A two-dimensional donor with Rashba and Dresselhaus couplings, in an in-plane Zeeman field

In effective atomic units, H = ½p² + 2σ_xp_y − σ_yp_x − 0.25σ_x − 1/r, with Pauli matrices σ. The Rashba and Dresselhaus constants are 1.5 and 0.5, with x along [110]. Enclose E, the lowest level with odd parity under x → −x combined with σ_x, in the 2D continuum.

Bounds are rounded outwards (lower ones down, upper ones up). Gaps and percentages come from the printed numbers.

Without the attraction, H₀ has the lowest band ½p² − √((2p_y − 0.25)² + p_x²). At its minimum the spin lies along the field, and the energy is E₀ = −2²/2 − 0.25 = −2.25. Below, a label (m, spin) stands for its normalized projection on the mirror sector, so that m = 0 with ↑ has the spinor (|↑⟩ − |↓⟩)/√2.

Absorbing the coupling into a matrix gauge field costs at most (1 + 4)/2, so the diamagnetic inequality gives E ≥ −2 − 2.5 − 0.25 = −4.75. Giving 0.245p² to the attraction puts its lowest level in this sector, n = 1/2, at −2/0.49. Then the band of H₀ − 0.245p² starts at −2²/1.02 − 0.25 = −851/204. Together, E ≥ −8.254. From above, the trial function e^(−λr) with n, m, spin = 1/2, 0, ↑ has ⟨H⟩ = 0.5λ² − 2λ + 0.25, and λ = 2 gives E ≤ −1.75.

To prove E ≥ ε, show that H − ε has no negative eigenvalue. For a share t of the kinetic energy, write H − ε = [t(p² + λ²)/2 − 1/r] + W. The bracket is diagonal in the Sturmians, which are Coulomb functions with the common exponent λ and ⟨1/r⟩ = 1. Its entries are tλn − 1, with n = radial nodes + |m| + ½, so only the first few are negative. If W ≥ 0, then W ≥ WP(PWP)⁻¹PW for any projector P (Aronszajn), and with P on a few Sturmians that leaves a finite matrix. For one function φ, with w = ⟨s, Wφ⟩ on each Sturmian s, the determinant changes sign, so that one negative eigenvalue is lifted, if ⟨φ, Wφ⟩ + Σw²/(tλn − 1) < 0. Sturmians left out of a table have w = 0.

Take t = 0.39, λ = 3 and ε = −5.3. Then the band of H₀ − 0.195p² starts at −2²/1.22 − 0.25 = −861/244. That is at least ε + tλ²/2 = −3.545, so W ≥ 0. For the single Sturmian φ with n, m, spin = 1/2, 0, ↑,
  Wφ = [0.915/r + 0.8 + 2σ_xp_y − σ_yp_x − 0.25σ_x]φ.
The table has each operator's element between s and φ at λ = 1. By scaling, w is their sum with the weights 0.8/3 ≈ 0.26667, 2, −1 and −0.25/3 ≈ −0.083333, plus 0.915 for s = φ.
s (n, m, spin) | overlap | σ_xp_y | σ_yp_x | σ_x | w | tλn − 1 | w²/(tλn − 1)
1/2, 0, ↑ | 1/2 | 0 | 0 | −1/2 | 1.090 | −0.415 | −2.863
3/2, 0, ↑ | −1/2 | 0 | 0 | 1/2 | −0.1750 | 0.755 | 0.04056
3/2, 1, ↑ | 0 | −√2/4 | −√2/4 | 0 | −0.3536 | 0.755 | 0.1656
3/2, 1, ↓ | 0 | √2/4 | −√2/4 | 0 | 1.061 | 0.755 | 1.491
The last column and ⟨φ, Wφ⟩ = 1.090 add up to −0.076 < 0. That lifts the bracket's only negative entry, so E ≥ −5.3.

A mixture φ = Σ c·s does better, at t = 0.28, λ = 3 and ε = −4.41. Then the band of H₀ − 0.14p² starts at −2²/1.44 − 0.25 = −109/36. That covers ε + tλ²/2 = −3.15. With ⟨X⟩ for ⟨s, Xφ⟩ at λ = 3,
  w = ⟨s, Wφ⟩ = 2.16·n·c − 0.09⟨1⟩ + 2⟨σ_xp_y⟩ − ⟨σ_yp_x⟩ − 0.25⟨σ_x⟩.
s (n, m, spin) | c | ⟨1⟩ | ⟨σ_xp_y⟩ | ⟨σ_yp_x⟩ | ⟨σ_x⟩ | w | tλn − 1 | w²/(tλn − 1)
1/2, 0, ↑ | 15 | 2.5000 | −1.7678 | 1.0607 | −2.5000 | 12.004 | −0.58 | −248.44
3/2, 0, ↑ | 0 | −2.5000 | 0 | 0 | 2.5000 | −0.40000 | 0.26 | 0.615
3/2, 1, ↑ | 1 | 0.50000 | −5.3033 | −5.3033 | −2.0000 | −1.6083 | 0.26 | 9.9486
3/2, 1, ↓ | −4 | −2.0000 | 5.3033 | −5.3033 | 0.50000 | 3.0049 | 0.26 | 34.729
5/2, 0, ↑ | 0 | 0 | 1.76777 | −1.06066 | 0 | 4.5962 | 1.1 | 19.205
5/2, 1, ↑ | 0 | −0.28868 | 0 | 0 | 1.1547 | −0.26269 | 1.1 | 0.0627
5/2, 1, ↓ | 0 | 1.15470 | 0 | 0 | −0.288675 | −0.031754 | 1.1 | 9.17e-4
5/2, 2, ↑ | 0 | 0 | −3.4641 | −3.4641 | 0 | −3.4641 | 1.1 | 10.909
5/2, 2, ↓ | 0 | 0 | 0.86603 | −0.86603 | 0 | 2.5981 | 1.1 | 6.1365
Here Σ cw = 166.4 and the last column sums to −166.8. Their total is negative, so E ≥ −4.41.

Now P takes all Sturmians with n ≤ N. The upper bound is Rayleigh–Ritz's in the same shells, with its own λ, and both are checked in interval arithmetic.
N | functions | λ | t | lower | upper | gap/binding | seconds, given λ
1/2 | 1 | 3 | 0.39 | −5.3 | −1.7 | 2.1 | 0.009
3/2 | 4 | 2.9 | 0.29 | −4.36 | −3.66 | 0.41 | 0.009
5/2 | 9 | 2.9 | 0.26 | −4.066 | −3.902 | 0.095 | 0.009
9/2 | 25 | 2.9 | 0.25 | −3.9763 | −3.9706 | 0.0033 | 0.01
13/2 | 49 | 2.9 | 0.25 | −3.973203 | −3.973034 | 9.8e-5 | 0.01
19/2 | 100 | 2.9 | 0.25 | −3.97311101 | −3.97311026 | 4.4e-7 | 0.02
The binding energy obeys 1.72311026 ≤ E₀ − E ≤ 1.72311101, and relative gaps use its lower end. The earlier lower bounds fall short of the best upper one by 45% (diamagnetic inequality), 248% (shared kinetic energy), 77% (one-function projection) and 25% (mixture).

Perturbation theory from −2 adds 0.25 at first order, and −2.5 (|m| = 1) at second order. Its total, −4.250, is below the best lower bound by 16% of the binding energy.

Keeping only the lowest angular momenta, at N = 13/2 and the same λ, with t searched afresh:
max abs(m) | its weight in ψ at N = 19/2 (uncertified) | lower | upper
0 | 0.6403 | −5.3 | −1.7
1 | 0.3135 | −4.24 | −3.79
2 | 0.0374 | −4.031 | −3.935
3 | 0.0078 | −3.9797 | −3.9691
4 | 7.8e-4 | −3.9742 | −3.97224

The best Ritz function's moments (uncertified), with the first trial's in brackets, are ⟨1/r⟩ ≈ 4.25 (4.00), ⟨r⟩ ≈ 0.462 (0.500), ⟨σ_xp_y⟩ ≈ −1.84 (0), ⟨σ_yp_x⟩ ≈ 0.486 (0) and ⟨σ_x⟩ ≈ −0.915 (−1.00).

Other levels, bounded the same way:
sector | level | lower | upper | level − E ≥ | ≤
even mirror parity | 1 | −4.4396 | −4.4395 | −0.4665 | −0.4663

Varying the Zeeman field:
Zeeman field | E₀ | binding at least | at most
0 | −2 | 2.2044 | 2.2045
0.125 | −2.125 | 1.9631 | 1.9632
0.25 | −2.25 | 1.7231 | 1.7232
0.5 | −2.5 | 1.2484 | 1.2485
1 | −3 | 0.3976 | 0.3977